Bose–Hubbard model on the square lattice with diagonals at fixed chemical potential: moment bootstrap

Each site of the infinite square lattice with diagonals (both diagonals of every square are bonds) holds any number of bosons, n = b†b. A site has 4 side bonds and 4 diagonal bonds.
H = −Σ_side (b_i†b_j + h.c.) − 2 Σ_diagonal (b_i†b_j + h.c.) + 10 Σ n_i(n_i − 1) + Σ n_i.
Bound e, the lowest energy per site over all particle numbers.

Bounds and proved ranges are rounded outwards (lower ends down, upper ends up). Gaps come from the rounded bounds.

For a first lower bound, dropping (b_i − b_j)†(b_i − b_j) ≥ 0 from every bond leaves 10n(n − 1) − 11n on each site. For n = 0, 1, 2, … this convex function starts 0, −11, −2, 27, so e ≥ −11.

Trial states give the upper bounds −4.758 from a mean-field product with ⟨n⟩ = 0.80 and |⟨b⟩| = 0.83; −4.793 from a product of clusters of 4 and 2 sites.

The bootstrap works with the moments of a large periodic lattice's ground state, which stays a ground state when averaged over the space group, complex conjugation and the global phase. Let 1 be a neighbour of site 0 across a side bond and 2 be a neighbour across a diagonal bond, and average over the choices. Then
e = ⟨n⟩ + 10⟨b†²b²⟩ − 4⟨b₀†b₁⟩ − 8⟨b₀†b₂⟩.
Minimizing this under constraints that the ground state obeys gives a lower bound. For any operators O, the matrix ⟨O†O′⟩ is positive (positivity), and ⟨[H, O]⟩ = 0 (stationarity). As no O can lower the energy, the matrix G(O, O′) = ½⟨O†[H, O′] + O′†[H, O]⟩ is positive too (stability). For example,
G(b, b) = −⟨n⟩ − 20⟨b†²b²⟩ + 4⟨b₀†b₁⟩ + 8⟨b₀†b₂⟩
G(b†, b†) = 1 + 41⟨n⟩ + 20⟨b†²b²⟩ − 4⟨b₀†b₁⟩ − 8⟨b₀†b₂⟩
G(n, n) = 4⟨b₀†b₁⟩ + 8⟨b₀†b₂⟩
G(b², b²) = −22⟨b†²b²⟩ − 40⟨b†³b³⟩ + 8⟨b₀†²b₀b₁⟩ + 16⟨b₀†²b₀b₂⟩
G(b†b², b†b²) = −21⟨b†²b²⟩ − 61⟨b†³b³⟩ − 20⟨b†⁴b⁴⟩ + 8⟨b₀†²b₀b₁⟩ + 16⟨b₀†²b₀b₂⟩ + 4⟨b₀†³b₀²b₁⟩ + 8⟨b₀†³b₀²b₂⟩
G(b†², b†²) = 44 + 328⟨n⟩ + 262⟨b†²b²⟩ + 40⟨b†³b³⟩ − 16⟨b₀†b₁⟩ − 32⟨b₀†b₂⟩ − 8⟨b₀†²b₀b₁⟩ − 16⟨b₀†²b₀b₂⟩
G(b, b†b²) = −21⟨b†²b²⟩ − 20⟨b†³b³⟩ + 4⟨b₀†²b₀b₁⟩ + 8⟨b₀†²b₀b₂⟩

The first rung is positivity for the operators 1, b₀², b₀³, and b, b† and n on site 0 and its 8 neighbours. Later rungs add stationarity and stability, which grow with the moments in use, and these groups of operators with their adjoints (not counting any that the first rung has):
hops (16 operators): b_i†b_j, n_j on bonds at site 0
far (32 operators): b within two steps
cubics (82 operators): b_i, n_i b_i, n_i b_j, b_i†b_j² on the hops' bonds
pairs (33 operators): b_i², b_i b_j there
quartics (49 operators): b_i†²b_i², b_i†²b_i b_j, n_i n_j there
integers: ⟨O†(n₀ − m)(n₀ − m − 1)O′⟩ is positive, for m = 0…3 and O of degree 2 or less
Each dual certificate is checked in interval arithmetic. Its residual is controlled by a priori bounds ⟨b†ᵏbᵏ⟩ ≤ 1.6, 0.94, 0.92, 0.96, … for k = 1, 2, …, which follow from G(bᵏ, bᵏ) ≥ 0.

Each row keeps the earlier constraints. Where there was a choice, the first column shows the gap that each candidate would leave, and the best was taken. Gaps to −4.793 are relative to the size of the best trial state's hopping energy, which is 8.28.
gap if added | added | moments | largest matrix | e ≥ | gap | seconds (other candidates excluded)
– | first rung | 13 | 10 | −11.026 | 75% | 0.03
– | stationarity and stability | 22 | 10 | −11.026 | 75% | 0.03
hops 15%, far 75%, cubics 10%, pairs 75%, quartics 64%, integers 75% | cubics | 134 | 50 | −5.626 | 10% | 0.2
hops 7.4%, far 9.3%, pairs 9.0%, quartics 8.2%, integers 7.8% | hops | 221 | 50 | −5.406 | 7.4% | 0.3
far 7.0%, pairs 6.7%, quartics 5.8%, integers 6.4% | quartics | 1184 | 75 | −5.276 | 5.8% | 10
far 4.7%, pairs 5.6%, integers 5.6% | far | 1524 | 75 | −5.185 | 4.7% | 16
pairs 4.5%, integers 4.4% | integers | 1524 | 75 | −5.156 | 4.4% | 14
– | pairs | 1524 | 75 | −5.155 | 4.4% | 18
The last rung has 128 stationarity equations. Its gap is 9.8% without stability, 6.4%* without quartics, 6.0% without hops, 5.9% without cubics, 5.5% without far, 4.5% without integers and still 4.4% without stationarity or without pairs. An asterisk means that the solver stalled short of the optimum, and the entry is the best that was certified with those constraints or some of them.

Some optimal moments of the first and last rungs follow. They are uncertified, and quantities at an optimum use their unrounded values. Extremizing a moment on the last rung, with the energy held below the best trial state's, proves a range for it. A dash marks a first-rung moment that isn't in e, or a range that wasn't calculated.
moment | first rung | last rung | proved range
⟨n⟩ | 1.05 | 0.83 | 0.74 to 0.91
⟨b†²b²⟩ | 0.05 | 0.26 | 0.19 to 0.31
⟨b₀†b₁⟩ | 1.05 | 0.71 | 0.55 to 0.76
⟨b₀†b₂⟩ | 1.050 | 0.717 | –
⟨n₀n₁⟩ | – | 0.649 | –
⟨b†³b³⟩ | – | 0.039 | –
At the last optimum, G(b, b†b²)² ≤ G(b, b) G(b†b², b†b²) reads 1.69² ≤ 2.58 × 2.18. The density is strictly between 0 and 1, which excludes a Mott insulator of integer filling. In all, −5.155 ≤ e ≤ −4.793. Fitted to the last rung's moments, the operator A ≈ b₀ + 0.88n₀b₀ − 0.12 Σ_side b_j − 0.21 Σ_diagonal b_j + 0.0088n₀ Σ_side b_j + 0.014n₀ Σ_diagonal b_j − 0.058 Σ_side n_j b_j − 0.048 Σ_diagonal n_j b_j has ⟨A†A⟩ = 0.0012 before rounding, against 0.83 for its first term alone, so its square is a nearly tight constraint.

With stationarity, stability, cubics, hops and quartics added, at other chemical potentials:
coefficient of Σ n | e ≥ | trial state's e | ⟨n⟩
11 | −0.115 | −0.046 | 0.04 to 0.20
6 | −1.84 | −1.53 | 0.36 to 0.62
−4 | −10.10 | −9.52 | 0.95 to 1.20
−9 | −16.26 | −15.60 | 1.22 to 1.47